Casimir bounds for Fe₇ as a sulfide-bridged trigonal prism with one end capped

Sites 1, 2, 3, 4 are Fe³⁺ (s = 5/2); sites 5, 6, 7 are Fe²⁺ (s = 2). H = Σ J Sᵢ·Sⱼ over 12 bonds (model values, cm⁻¹):
J = 250 on 1–2, 1–3, 1–4
J = 200 on 2–3, 2–4, 3–4
J = 100 on 2–5, 3–6, 4–7
J = 50 on 5–6, 5–7, 6–7
Bound E₀, the lowest of its 162,000 energies, by splitting H into solvable pieces.

Bounds, including those in the coupled state's steps, are rounded outwards (lower ones down, upper ones up). Gaps, the slack and its shares come from the printed numbers.

If H is a sum of pieces, E₀ is at least the sum of their lowest eigenvalues. S(A) sums the spins on the sites A, so S(A)² = Σ s(s+1) + 2Σ Sᵢ·Sⱼ. Two such spins of sizes a and b, coupled to c (written a ⊗ b → c), have S(A)·S(B) = [c(c+1) − a(a+1) − b(b+1)]/2. Images are under the 6 symmetries generated by (3 4)(6 7) and (2 3)(5 6).

Minimizing each bond, E₀ ≥ −3×250×(5/2)×(5/2 + 1) − 3×200×(5/2)×(5/2 + 1) − 3×100×2×(5/2 + 1) − 3×50×2×(2 + 1) = −14812.5. That would need S₂·S(1,3,4,5) = −3×8.75 − 7 = −33.25, below its minimum −26.25.

A star is a site with some of its neighbours. A linear program shares the couplings among stars:
  100 S₂·S(1,3,4,5) ≥ −100×(5/2)×(19/2 + 1) = −2625; likewise S₃·S(1,2,4,6) and S₄·S(1,2,3,7)
  150 S₁·S(2,3,4) ≥ −150×(5/2)×(15/2 + 1) = −3187.5
  25 S₅·S(6,7) ≥ −25×2×(4 + 1) = −250; likewise S₆·S(5,7) and S₇·S(5,6)
Pairs in several pieces get their full J: 150 + 100 = 250 on 1–2; 2×100 = 200 on 2–3; 2×25 = 50 on 5–6 (and pairs equivalent by symmetry). So E₀ ≥ −3×2625 − 3187.5 − 3×250 = −11812.5. No weights do better: ⟨Sᵢ·Sⱼ⟩ = −85/12 on 1–2, 1–3, 1–4, 2–3, 2–4, 3–4; −5 on 2–5, 3–6, 4–7, 5–6, 5–7, 6–7 obeys all such inequalities at this energy. But it makes S(1,2,3,4)² = 35 + 2×(−6×85/12) = −50, below its minimum 0.

Adding triangles and tetrahedra:
  100 S(1,2,3,4)² ≥ 0
  50 S₂·S(1,5) ≥ −50×(5/2)×(9/2 + 1) = −687.5; likewise S₃·S(1,6) and S₄·S(1,7)
  25 S(5,6,7)² ≥ 0
  50 S₂·S₅ ≥ −50×2×(5/2 + 1) = −350; likewise S₃·S₆ and S₄·S₇
Pairs in several pieces get their full J: 200 + 50 = 250 on 1–2; 2×50 = 100 on 2–5 (and pairs equivalent by symmetry). Subtract the squares' s(s+1) terms, 400×8.75 + 75×6 = 3950. So E₀ ≥ −3×687.5 − 3×350 − 3950 = −7062.5. Bicliques such as S(1,2)·S(3,4) gain nothing.

S(A)², S(B)² and S(A)·S(B) commute, so mixed pieces are solvable too, bonded or not:
  52 S(2,3,4)·S(1,5,6,7) + 33 S(2,3,4)² + 20 S(1,5,6,7)² is least at 1/2 ⊗ 1/2 → 0: 52×(−0.75) + 33×0.75 + 20×0.75 = 0.75
  20 S(1,2,3)·S(4,5,6) + 18 S(1,2,3)² + 5 S(4,5,6)² is least at 7/2 ⊗ 13/2 → 3: 20×(−26.25) + 18×15.75 + 5×48.75 = 2.25 [3 images]
  4 S₂·S(1,3,4,5) + S(1,3,4,5)² is least at 5/2 ⊗ 9/2 → 2: 4×(−13.75) + 24.75 = −30.25 [3 images]
  −84 S₅·S(1,3,4) + 24 S(1,3,4)² is least at 2 ⊗ 7/2 → 11/2: −84×7 + 24×15.75 = −210 [3 images]
  2 S₁·S(2,5) + 2 S(2,5)² is least at 5/2 ⊗ 3/2 → 1: 2×(−5.25) + 2×3.75 = −3 [3 images]
Pairs in several pieces get their full J: 52 + 2×48 + 2×36 + 20 + 4 + 3×2 = 250 on 1–2; 40 + 2×20 + 2×2 − 84 = 0 on 1–5; 66 + 48 + 36 + 2×20 + 2×4 + 2 = 200 on 2–3; 52 + 2×20 + 2×4 = 100 on 2–5; 52 + 20 + 10 + 2 − 84 = 0 on 2–6; 40 + 10 = 50 on 5–6 (and pairs equivalent by symmetry). Subtract the squares' s(s+1) terms, 527×8.75 + 99×6 = 5205.25. So E₀ ≥ 0.75 + 3×2.25 − 3×30.25 − 3×210 − 3×3 − 5205.25 = −5927.5.

Any state's mean energy bounds E₀ from above. A collinear state with 3, 4, 5 down frustrates 1–2, 3–4, 6–7 and gives −2×1562.5 − 2×1250 − 3×500 − 2×200 + 200 + 1250 + 1562.5 = −4512.5. In a coupled state Sᵢ acts as gᵢS(A) (projection theorem), with g = 1 at first. Joining A to B adds the energy K times the product S(A)·S(B), where K = Σ J gᵢgⱼ over the bonds between them:
  Align S(1,6) to 9/2: g = 4/9 for s = 2 and 5/9 for s = 5/2.
  Align S(2,7) to 9/2: g = 4/9 for s = 2 and 5/9 for s = 5/2.
  Align S(4,5) to 9/2: g = 4/9 for s = 2 and 5/9 for s = 5/2.
  S(2,7) with S(4,5), 9/2 ⊗ 9/2 → 1: product (2 − 24.75 − 24.75)/2 = −23.75, K = 200×(5/9)×(5/9) + 2×100×(4/9)×(5/9) + 50×(4/9)×(4/9) = 9800/81, energy < −2873.45; g scales by 1/2 and 1/2.
  S(1,6) with S(2,4,5,7), 9/2 ⊗ 1 → 7/2: product (15.75 − 24.75 − 2)/2 = −5.5, K = 2×250×(5/18)×(5/9) + 2×50×(2/9)×(4/9) = 2350/27, energy −12925/27; g scales by (24.75 − 5.5)/15.75 = 11/9 and −2/9.
  S(1,2,4,5,6,7) with S₃, 7/2 ⊗ 5/2 → 1: product (2 − 15.75 − 8.75)/2 = −11.25, K = 250×(55/81) + 2×200×(−5/81) + 100×(44/81) = 16150/81, energy −40375/18.
So E₀ ≤ −2873.45 − 12925/27 − 40375/18 < −5595.2, with S = 1.

method | certified E₀ | relative gap to −5773.6
12 bonds | ≥ −14812.5 | 157%
+ 49 stars | ≥ −11812.5 | 105%
+ 6 triangles and tetrahedra | ≥ −7062.5 | 22%
+ 6 bicliques | ≥ −7062.5 | 22%
13 pieces as above | ≥ −5927.5 | 2.7%
best mixed pieces found (<0.1 s) | ≥ −5918.9 | 2.5%
SDP, ⟨O†O⟩ ≥ 0 for O linear in the spins (6 moments, <0.1 s) | ≥ −6514.7 | 13%
SDP, O quadratic (56 moments, <0.1 s) | ≥ −5876.3 | 1.8%
collinear | ≤ −4512.5 | 22%
coupled | ≤ −5595.2 | 3.1%
matrix-product state (79 multiplets kept, S = 1, 2 s) | ≤ −5773.6 | 0

Uncertified ⟨Sᵢ·Sⱼ⟩, averaged over images, in the matrix-product state (coupled state in brackets): −3.33 (−3.11) on 1–2, −1.97 (−1.98) on 2–3, −5.98 (−5.95) on 2–5, −2.00 (−1.93) on 5–6. The last split's slack, −5773.6 + 5927.5 = 153.9, divides among its pieces by how far their means in that state (from unrounded correlations) exceed their minima:
piece | mean | minimum | share with images
−84 S₅·S(1,3,4) + 24 S(1,3,4)² | −186 | −210 | 47%
20 S(1,2,3)·S(4,5,6) + 18 S(1,2,3)² + 5 S(4,5,6)² | 17.6 | 2.25 | 30%
52 S(2,3,4)·S(1,5,6,7) + 33 S(2,3,4)² + 20 S(1,5,6,7)² | 17.6 | 0.75 | 11%
2 S₁·S(2,5) + 2 S(2,5)² | 1.5 | −3 | 9%
4 S₂·S(1,3,4,5) + S(1,3,4,5)² | −28.4 | −30.25 | 4%
Rounding makes the shares total 101%.